Two unequal rooms joined by three doors

The hard box 0 < x < 8, 0 < y < 8 has a thin hard wall at x = 5, open for 0 < y < 2, 3 < y < 4 and 5 < y < 7. Bound the lowest levels of the continuum −∇².

Bounds, including those on the lowest level's shift, are rounded outwards (lower ones down, upper ones up). Gaps, percentages and the shift come from the printed numbers.

Without the wall, the first levels are π²/32 = 0.3084 and 5π²/64 = 0.7711. With the doors shut, the first is 89π²/1600 = 0.548997. At energy E, the mode sin qy with q = mπ/8 has κ = √(q² − E), and with unit value at the wall and zero at both ends, its slope drops there by D = κ(coth 5κ + coth 3κ).

Weinstein's method lowers the levels by relaxing ψ = 0 on the wall to the single condition ∫gψ dy = 0. Take g = 8 on (2, 2.25), 4 on (2.25, 2.75), 10 on (2.75, 3), 10 on (4, 4.25), 6 on (4.25, 4.75), 12 on (4.75, 5), 8 on (7, 7.25) and 1 on (7.25, 8), so that G = ∫g sin qy dy = [8 cos(2q) − 4 cos(9q/4) + 6 cos(11q/4) − 10 cos(3q) + 10 cos(4q) − 4 cos(17q/4) + 6 cos(19q/4) − 12 cos(5q) + 8 cos(7q) − 7 cos(29q/4) − cos(8q)]/q. At E = 0.512:

m | κ | D | G | G²/D ≤
1 | 0.598153i | −4.072 | 14.441 | −51.21
2 | 0.3238 | 0.7824 | 0.986 | 1.25
3 | 0.9359 | 1.879 | −3.4733 | 6.43
4 | 1.398 | 2.797 | −1.069 | 0.41
5 | 1.8285 | 3.657 | 0.927 | 0.24
6 | 2.245 | 4.490 | −9.6294 | 20.66
7 | 2.654 | 5.308 | 3.819 | 2.75
8 | 3.059 | 6.118 | 6.942 | 7.88
9 | 3.461 | 6.922 | 0.572 | 0.05
10 | 3.8613 | 7.723 | −3.841 | 1.92

The later terms add at most 8.79, for a total of at most −0.83. A negative total means that the constraint removes the one level below E, so λ₁ ≥ 0.512. From above, let ψ solve −∇²ψ = Eψ in each room. Across the doors it is piecewise linear, with 0 at the ends and 3 at 1, 3 at 1.5, 4 at 3.5, 6 at 5.5, 6 at 6 and 5 at 6.5. Its transform is F = [3 sin(q) + 6 sin(3q/2) − 6 sin(2q) − 8 sin(3q) + 16 sin(7q/2) − 8 sin(4q) − 12 sin(5q) + 12 sin(11q/2) + 2 sin(6q) + 8 sin(13q/2) − 10 sin(7q)]/q². At E = 0.522:

m | κ | D | F | F²D ≤
1 | 0.6064548i | −5.6794 | 9.4894 | −511.4
2 | 0.307978 | 0.7608 | −4.524 | 15.6
3 | 0.9305 | 1.868 | 6.576 | 80.8
4 | 1.3948 | 2.790 | 1.928 | 10.4
5 | 1.826 | 3.652 | −1.072 | 4.2
6 | 2.2427 | 4.485 | 7.234 | 234.8
7 | 2.652 | 5.304 | −2.438 | 31.6
8 | 3.0574 | 6.115 | −2.634 | 42.5
9 | 3.4597 | 6.919 | 0.179 | 0.3
10 | 3.860 | 7.720 | 0.008 | 0.1

The later terms add at most 89.2, for a total of at most −1.9. This has the sign of ∫|∇ψ|² − Eψ², so λ₁ ≤ 0.522. With several functions of each kind the sums become matrices, whose negative eigenvalues count the levels. The first row below starts afresh, with a constant g on each piece of wall and a single hat function in each door, and later rows subdivide these, most finely near the wall's tips.

functions g, ψ | λ₁ | λ₂ | λ₃ | λ₄ | λ₁'s gap/shift | time
3, 3 | 0.508 to 0.527 | 0.917 to 0.966 | 1.070 to 1.138 | 1.40 to 1.52 | 57% | 0.1 s
11, 11 | 0.5127 to 0.5185 | 0.937 to 0.948 | 1.083 to 1.105 | 1.447 to 1.471 | 17% | 0.2 s
22, 22 | 0.5146 to 0.5162 | 0.9416 to 0.9443 | 1.091 to 1.097 | 1.455 to 1.462 | 4.8% | 0.4 s
49, 49 | 0.51531 to 0.51545 | 0.9427 to 0.9431 | 1.093 to 1.094 | 1.458 to 1.459 | 0.42% | 0.8 s

The shift of λ₁ from the shut room is 0.03354 to 0.03369, and the table divides by the first. That is 14% of what removing the wall would give, with 63% of it open.